Quantum Max Cut on a graph with 6 vertices and 9 edges

On 6 qubits, hᵢⱼ = (1 − SWAPᵢⱼ)/2 projects on a singlet. Bound the top eigenvalue λ of Σ hᵢⱼ over the 9 edges 1–2, 2–3, 2–4, 2–5, 2–6, 3–4, 4–5, 4–6, 5–6.

Bounds are rounded outwards (lower ones down, upper ones up). Percentages come from the printed bounds, and the share of λ that the matching achieves is rounded down.

Any state's score bounds λ from below. A maximum cut, {1,3,5,6} | {2,4}, misses 2–4, 5–6, and scores 7/2 as a product state. Singlets on the matching 1–2, 3–4, 5–6 leave 1/4 on the other edges, and score 3 + 6/4 = 4.5.

From above, a star of d edges has Σh ≤ (d+1)/2, so the positive parts of 2⟨h⟩ − 1 form a fractional matching. Its dual, yᵢ + yⱼ ≥ 1 with y = 1 on {2,4,5} (0 elsewhere), gives λ ≤ (9 + 3)/2 = 6.

Squares of Hermitian operators are nonnegative, and expand by h² = h and {hᵢⱼ, hᵢₖ} = (hᵢⱼ + hᵢₖ − hⱼₖ)/2.
  (10 − 6h₁₂ − 2h₂₃ − h₂₄ − 4(h₂₅ + h₂₆))² = 100 − 51h₁₂ − 21h₂₃ − 11h₂₄ − 38(h₂₅ + h₂₆) − 6h₁₃ − 3h₁₄ − 12(h₁₅ + h₁₆) − h₃₄ − 4(h₃₅ + h₃₆) − 2(h₄₅ + h₄₆) − 8h₅₆, weight 6
  (4 − h₂₄ − 2(h₃₄ + h₄₅ + h₄₆))² = 16 − 4h₂₄ − 7(h₃₄ + h₄₅ + h₄₆) − (h₂₃ + h₂₅ + h₂₆) − 2(h₃₅ + h₃₆ + h₅₆), weight 20
  (3 − 2(h₂₃ + h₂₄ + h₃₄))² = 9 − 6(h₂₃ + h₂₄ + h₃₄), weight 28
  (3 − 2(h₂₅ + h₂₆ + h₅₆))² = 9 − 6(h₂₅ + h₂₆ + h₅₆), weight 11
  (3 − 2(h₄₅ + h₄₆ + h₅₆))² = 9 − 6(h₄₅ + h₄₆ + h₅₆), weight 27
The weighted sum is ≥ 0, with constant 6×100 + 20×16 + 28×9 + 11×9 + 27×9 = 1514. Dropping non-edges, each coefficient of −h should reach 314:
  1–2: 6×51 = 306, short by 8
  2–3: 6×21 + 20×1 + 28×6 = 314
  2–4: 6×11 + 20×4 + 28×6 = 314
  2–5, 2–6: 6×38 + 20×1 + 11×6 = 314
  3–4: 6×1 + 20×7 + 28×6 = 314
  4–5, 4–6: 6×2 + 20×7 + 27×6 = 314
  5–6: 6×8 + 20×2 + 11×6 + 27×6 = 316
Since h ≤ 1, λ ≤ (1514 + 8)/314 < 4.8472.

Diagonalization certifies 4.49999 ≤ λ ≤ 4.50001. Measured from the lower end, the stars are 33% off and these squares 7.7%. At level k of a hierarchy, a semidefinite program finds the best sum of squares of degree-k polynomials in Paulis or swaps:
  Pauli level 1 (11 moments): λ ≤ 6.0001, 33% off
  swap level 1 (38 moments): λ ≤ 4.5526, 1.2% off
  Pauli level 2 (38 moments): λ ≤ 4.5218, 0.48% off
  swap level 2 (47 moments, 0.2 s): λ ≤ 4.50001, <0.001% off

Uncertified ⟨h⟩ at swap level 1 (in brackets, one of several top eigenstates, symmetrized), for one edge of each symmetry class: 0.77 (1.00) on 1–2, 0.47 (0.25) on 2–3, 0.13 (0.25) on 2–4, 0.48 (0.25) on 2–5, 0.82 (1.00) on 3–4, 0.49 (0.25) on 4–5, 0.43 (1.00) on 5–6.

Total spin 3 scores 0. For each lower total spin S, the top eigenvalue, and its bound from swap level 1 with ⟨hS²⟩ = S(S+1)⟨h⟩ imposed:
  S = 2, irrep [5,1], dimension 6 − 1 = 5: 3; bound 3.001
  S = 1, irrep [4,2], dimension 15 − 6 = 9: 4.5; bound 4.501
  S = 0, irrep [3,3], dimension 20 − 15 = 5: 4.5; bound 4.501
Only S = 0 and 1 have bounds reaching λ.

By the printed squares alone, the matching achieves 4.5/4.8472 ≥ 92.8% of λ.